A stack of two layers of electrons

Fermions with the Coulomb interaction fill parallel planes, each with density 1/(πr_s²) and a neutralizing background in that plane, with no tunnelling. In Hartree units, we bound the ground-state energy per particle, ε, for d = 0.3, 1 and 3.

Layer | Height z | Charge | r_s | Flavours | Principal masses
1 | 0 | −1 | 0.8 | 1 | 2, 8
2 | d | −1 | 0.8 | 1 | 2, 8

Bounds on ε are rounded outwards (lower ones down, upper ones up). Gaps and the trial's gain come from the printed numbers.

A layer with ν flavours has kinetic energy at least t = 1/(ν m r_s²), and its Fermi sea has the exchange energy −8/(3π√ν r_s), with m the masses' geometric mean and exchange reduced by the ellipse. From above, each layer is independently a sea, a polarized sea or a crystal (a polarized determinant of Gaussians on a triangular lattice). Let x be its share of the particles.

Layer | Share x | t | Exchange | Best state | Kinetic | Potential
1 | 1/2 | 0.3906 | −1.03 | sea | 0.391 | −1.030
2 | 1/2 | 0.3906 | −1.03 | sea | 0.391 | −1.030
So Σxt = 0.3906 and ε ≤ −0.63.

From below (Onsager, Lieb–Narnhofer), smear each charge of layer i, and its background, over a ball of radius Rᵢ, and let zᵢⱼ be the layers' distances. By Newton's theorem that can only lower repulsion. The smeared energy is positive, once the self-energies 3x/(5R) are added. A sheet's potential is −2πn|z|, so unsmearing the backgrounds costs xᵢ⟨|zᵢⱼ + h − h′| − zᵢⱼ⟩/r_s,j² for each ordered pair of layers, h and h′ being heights in their balls. Within a layer that's 18xR/(35r_s²). For hollow shells 3/5 and 18/35 become 1/2 and 2/3.

d = 0.3 | 1 | 2
R | 0.65 | 0.65
R/r_s | 0.81 | 0.81
self-energy | 0.4615 | 0.4615
own background | 0.2612 | 0.2612
The overlap 1–2 (0.65 + 0.65 > 0.3) costs 0.1784. So ε ≥ 0.3906 − 0.9230 − 0.5224 − 0.1784, which certifies −1.24.

d = 1 | 1 | 2
R | 0.81 | 0.81
R/r_s | 1.0 | 1.0
self-energy | 0.3704 | 0.3704
own background | 0.3254 | 0.3254
The overlap 1–2 (0.81 + 0.81 > 1) costs 0.0095. So ε ≥ 0.3906 − 0.7408 − 0.6508 − 0.0095, which certifies −1.02.

d = 3 | 1 | 2
R | 0.86 | 0.86
R/r_s | 1.1 | 1.1
self-energy | 0.3488 | 0.3488
own background | 0.3455 | 0.3455
No two layers' balls overlap. So ε ≥ 0.3906 − 0.6976 − 0.6910, which certifies −1.00.

ε ≥ | d = 0.3 | d = 1 | d = 3
equal shells | −1.31 (R = 0.52) | −1.07 (R = 0.65) | −1.06 (R = 0.69)
unequal shells | −1.31 | −1.07 | −1.06
unequal balls | −1.24 | −1.02 | −1.00
best gap/1.02, the trial's gain over Σxt | 60% | 38% | 36%